Weighted clusters for the spin-1 bilinear-biquadratic model on a 1/4-depleted square lattice, J = (1, 0.8), b = 1.5

Spins 1 sit on an infinite square lattice with 1/4 of its sites removed. Its 2D cell has six sites (A1, A2, B1, B2, C1, C2), and B1(0,−1) is B1 shifted by (0,−1) cells. Each cell's eight bonds form two symmetry classes:
class 1, J₁ = 1: A1–B1, A1–B2, A2–B1(0,−1), A2–B2(−1,−1) (making chains)
class 2, J₂ = 0.8: A1–C1, A1–C2, A2–C1, A2–C2 (making squares)
H = Σ J [Sᵢ·Sⱼ + b (Sᵢ·Sⱼ)²] counts each bond once, with b = 1.5 and ħ = 1. Bound the ground-state energy per site, e.

Bounds are rounded outwards (lower ones down, upper ones up). Gaps and percentages come from the printed numbers.

Let c₁, c₂ be the means of ⟨S·S⟩ over each class and q₁, q₂ those of ⟨(S·S)²⟩ over each class. Then e = (2/3)c₁ + (8/15)c₂ + q₁ + 0.8 q₂. One bond has S·S = −2, −1, 1 at total spin 0, 1, 2, with levels 4, 0.5, 2.5 in class 1; 3.2, 0.4, 2 in class 2. Term by term, e ≥ (2/3) × 0.5 + (2/3) × 0.4 = 0.6000.

Any state bounds e from above. These repeat a unit along the given cell vectors, perhaps with commuting or disjoint gates on top, so that interval arithmetic can evaluate them on the infinite lattice.
optimized unit | repeated by | e ≤
six unentangled spins | (1,0) (0,1) | 1.8 + 10⁻⁶
one 10-site and one 8-site cluster | (2,1) (1,−1) | 1.4121
one 10-site and one 8-site cluster joined by six 3-site gates | (2,1) (1,−1) | 1.3447

For Anderson's cluster bound, spread one cell's total couplings, 4 for c₁, 3.2 for c₂, 6 for q₁ and 4.8 for q₂, over the matching terms in a cluster, to make an operator W. Averaged over its symmetry copies, ⟨W⟩ = 6e in the ground state, so e ≥ λ/6 for its lowest eigenvalue λ. The weights can be tuned, and other terms added with weights that cancel over equivalent places, since neither changes that average. These are six of 46 clusters tried with tuned weights, each the best trade-off of bound and simplicity in its size range, except V, picked as a weaker contrast:
I, a class-1 bond with two of its four neighbours: A1, B1, B2, C1
II, A1 with its four neighbours: A1, B1, B2, C1, C2
III, A1 with its four neighbours and two further sites: A1, B1, B2, C1, C2, A2(0,1), A2(1,1)
IV, A1 with its four neighbours and three further sites: A1, C1, C2, A2, B1, B2, A2(0,1), A2(1,1)
V, a class-2 square with its four neighbours: A1, C1, A2, C2, B1, B2, B1(0,−1), B2(−1,−1)
VI, A1 with its four neighbours and five further sites: A1, C1, C2, A2, B1, B2, A2(0,1), A2(1,1), B1(0,−1), B2(−1,−1)

The table has certified lower bounds on e, with the number of free weights in brackets. The gap is from a row's best bound to the best trial state's energy, relative to 1.0553, that state's depth below the infinite-temperature energy 2.4.
cluster | sites | bonds by class | equal weights | tuned weights | added pair terms | added four-site terms | gap | seconds
I | 4 | 2+1 | 0.9626 | 0.9626 (2) | none free | none free | 36% | <0.1
II | 5 | 2+2 | 1.1634 | none free | none free | none free | 17% | <0.1
III | 7 | 4+2 | 1.0138 | 1.2204 (2) | none free | none free | 12% | 0.2
IV | 8 | 4+4 | 1.0989 | 1.2293 (4) | none free | none free | 11% | 0.8
V | 8 | 4+4 | 1.1722 | none free | none free | none free | 16% | <0.1
VI | 10 | 6+4 | 1.1853 | 1.2348 (6) | 1.2375 (14) | not run | 10% | 27
On VI, tuned weights close 31% of the gap from 1.1853 and added pair terms 1.7%. The 7 sites of III beat the 8 of V by 0.0482.

Number the sites of IV from 1 to 8. Each row's terms share its weight evenly.
for | terms | equal weight | mean in a ground state of that W | tuned weight
c₁ | 1–5, 1–6 | 2 | −0.606 | 3.5
c₁ | 5–7, 6–8 | 2 | −0.939 | 0.5
c₂ | 1–2, 1–3 | 1.6 | −0.199 | 3
c₂ | 2–4, 3–4 | 1.6 | −0.865 | 0.2
q₁ | 1–5, 1–6 | 3 | 1.040 | 4.8
q₁ | 5–7, 6–8 | 3 | 1.003 | 1.2
q₂ | 1–2, 1–3 | 2.4 | 1.178 | 4.5
q₂ | 2–4, 3–4 | 2.4 | 1.012 | 0.3
Equal weights let c₂ be −0.865 on 2–4 but −0.199 on the equivalent 1–2. Tuning gives these two terms the weights 0.10 and 1.5, and both means become −0.402 in a mixture of the tuned W's lowest states. For total Sᶻ = 0, 1, 2, 3, 4, W's lowest levels are 7.3748, 7.3748, 7.3970, 7.4959, 7.7716, and no other sector goes below the least of them. With these rounded weights, interval Cholesky factorization proves W ≥ 7.3748, so e ≥ 1.2291. The table's 1.2293 comes from a separate certificate, with the weights tuned to seven decimals.

The best lower bound is the table's entry for VI with added pair terms, whose certificate isn't printed. So 1.2375 ≤ e ≤ 1.3447, which is 0.4553 to 0.5625 below the unentangled state's 1.8. Diagonalizing 12 sites with periods (1,1) (1,−1) gives an uncertified 1.2911.
uncertified mean | optimum of cluster VI | best trial state | difference × coefficient in e
c₁ | −0.6435 | −0.5663 | 0.0515
c₂ | −0.3720 | −0.3324 | 0.0211
q₁ | 1.0312 | 1.0451 | 0.0139
q₂ | 1.0422 | 1.0680 | 0.0206
The last column adds up to 0.1071, which differs from cluster VI's gap of 0.1072 owing to rounding.

Retuning cluster IV, without added terms, at other values of b gives these bounds, beside its uncertified means:
b | e ≥ | c₁ | c₂ | q₁ | q₂
0 | −1.5028 | −1.29 | −1.21 | 2.34 | 2.23
0.5 | −0.1925 | −1.17 | −1.10 | 1.93 | 1.98
1 | 0.5947 | −0.69 | −0.56 | 1.11 | 1.15
2 | 1.8439 | −0.61 | −0.36 | 1.02 | 1.02
2.5 | 2.4521 | −0.61 | −0.33 | 1.01 | 1.01
3.5 | 3.6612 | −0.60 | −0.31 | 1.00 | 1.01
Used as a trial state at another b, the original ground state has energy e + ((2/3)q₁ + (8/15)q₂)(b − 1.5), which can't be below that row's bound. Since e ≤ 1.3447, b = 1 gives (2/3)q₁ + (8/15)q₂ ≤ (0.5947 − 1.3447)/(−0.5) ≤ 1.500.